A two-dimensional donor in a disc with a magnetic field: hypervirial bounds

In effective atomic units, H = ½(−i∇ + A)² − 1/r acts in the 2D continuum region r < 2, with ψ = 0 at r = 2. The vector potential A_φ = ½r describes a uniform field B = 1. States go as e^(imφ). Use moments of the density to locate E, the second level with m = −2, and its force on the wall at r = R = 2, meaning −∂E/∂R at fixed potential. Levels are counted within that sector.

Bounds, including intermediate ones, are rounded outwards (lower ones down, upper ones up). Gaps come from the printed numbers.

Here ½(m/r + A_φ)² = 2/r² − 1 + 0.125r². With r = 2x and e = 8E, u = √r × (radial function) obeys −u″ + Qu = eu, where Q = (15/4)/x² − 4/x − 8 + 4x². Let ∫u² dx = 1 and w = u′(1)². For g(0) = 0, the commutator with g∂ + ∂g gives ⟨Dg⟩ = g(1)w, where Dg = ½g‴ + 2(e − Q)g′ − Q′g. So
  g = x: w = 2e + 4⟨1/x⟩ + 16 − 16⟨x²⟩
  g = x²: w = 4e⟨x⟩ − (15/2)⟨1/x⟩ + 12 + 32⟨x⟩ − 24⟨x³⟩
  g = x³: w = 6e⟨x²⟩ − 12 + 20⟨x⟩ + 48⟨x²⟩ − 32⟨x⁴⟩
  g = x⁴: w = 8e⟨x³⟩ − (21/2)⟨x⟩ + 28⟨x²⟩ + 64⟨x³⟩ − 40⟨x⁵⟩
  g = x⁵: w = 10e⟨x⁴⟩ + 36⟨x³⟩ + 80⟨x⁴⟩ − 48⟨x⁶⟩
  g = x⁶: w = 12e⟨x⁵⟩ + (45/2)⟨x³⟩ + 44⟨x⁴⟩ + 96⟨x⁵⟩ − 56⟨x⁷⟩
  g = x⁷: w = 14e⟨x⁶⟩ + 60⟨x⁴⟩ + 52⟨x⁵⟩ + 112⟨x⁶⟩ − 64⟨x⁸⟩
  g = x⁸: w = 16e⟨x⁷⟩ + (231/2)⟨x⁵⟩ + 60⟨x⁶⟩ + 128⟨x⁷⟩ − 72⟨x⁹⟩
If Dg > 0 inside and g(1) ≤ 0, the two sides have opposite signs, so no level has that e. Dg is linear in e, so checking two energies excludes all between. The windows below are placed knowing the levels, from local-energy bounds.

g = x − 13x² + 144x³ − 862x⁴ + 2363x⁵ − 3161x⁶ + 2032x⁷ − 504x⁸ has g(1) = 0 and
  x·Dg = e(2x − 52x² + 864x³ − 6896x⁴ + 23630x⁵ − 37932x⁶ + 28448x⁷ − 8064x⁸) + 203/2 − 1868x + 11515x² − 17240x³ − (81821/2)x⁴ + 167268x⁵ − 221524x⁶ + 83920x⁷ + 112504x⁸ − 130048x⁹ + 36288x¹⁰.
At e = 24 that is 203/2 − 1820x + 10267x² + 3496x³ − (412829/2)x⁴ + 734388x⁵ − 1131892x⁶ + 766672x⁷ − 81032x⁸ − 130048x⁹ + 36288x¹⁰, which stays above 1.5 on 0 < x < 1, coming closest near x = 0.74.
At e = 32 that is 203/2 − 1804x + 9851x² + 10408x³ − (523165/2)x⁴ + 923428x⁵ − 1435348x⁶ + 994256x⁷ − 145544x⁸ − 130048x⁹ + 36288x¹⁰, which stays above 2.6 on 0 < x < 1, coming closest near x = 0.80.
This excludes 24 ≤ e ≤ 32.

g = 7x − 111x² + 852x³ − 3462x⁴ + 7533x⁵ − 8806x⁶ + 5216x⁷ − 1229x⁸ has g(1) = 0 and
  x·Dg = e(14x − 444x² + 5112x³ − 27696x⁴ + 75330x⁵ − 105672x⁶ + 73024x⁷ − 19664x⁸) + 1721/2 − 11444x + 49839x² − 56152x³ − 145851x⁴ + 500872x⁵ − (1155227/2)x⁶ + 148868x⁷ + 335824x⁸ − 333824x⁹ + 88488x¹⁰.
At e = 36 that is 1721/2 − 10940x + 33855x² + 127880x³ − 1142907x⁴ + 3212752x⁵ − (8763611/2)x⁶ + 2777732x⁷ − 372080x⁸ − 333824x⁹ + 88488x¹⁰, which stays above 2.2 on 0 < x < 1, coming closest near x = 0.21.
At e = 39 that is 1721/2 − 10898x + 32523x² + 143216x³ − 1225995x⁴ + 3438742x⁵ − (9397643/2)x⁶ + 2996804x⁷ − 431072x⁸ − 333824x⁹ + 88488x¹⁰, which stays above 0.88 on 0 < x < 1, coming closest near x = 0.40.
This excludes 36 ≤ e ≤ 39.

Local-energy bounds show that the second level is the only one between e = 39 and 87, with the next Δ ≈ 62.9 higher. For each degree of g, linear programs extend chains of excluded windows inwards from those two values until the steps become small, each aimed part of the way to the known level and checked exactly. On what is left, any g with g(1) = 1 puts w between the extremes of Dg.
degree | new windows | e ≥ | e ≤ | gap/Δ | w ≥ | w ≤ | seconds
4 | 0 | 39 | 87 | 0.76 | – | – | 0.05
6 | 0 | 39 | 87 | 0.76 | – | – | 0.07
8 | 1 | 39 | 87 | 0.76 | – | – | 0.1
10 | 3 | 50 | 87 | 0.59 | – | – | 0.2
12 | 18 | 54.4 | 57.4 | 0.048 | 128.0 | 133.8 | 0.7
14 | 10 | 55.39 | 55.72 | 0.0052 | 129.86 | 130.51 | 0.7
16 | 14 | 55.523 | 55.549 | 4.1e-4 | 130.123 | 130.174 | 1
The best of these give 6.9403 ≤ E ≤ 6.9437, and the force w/(2R³) = w/16 lies between 8.1326 and 8.1359.

The eigenfunction has e ≈ 55.5, ⟨1/x⟩ ≈ 2.211, ⟨x⟩ ≈ 0.5547 and ⟨x²⟩ ≈ 0.3606 (uncertified), so the first relation reads w ≈ 111.0 + 8.8 + 16.0 − 5.8 ≈ 130.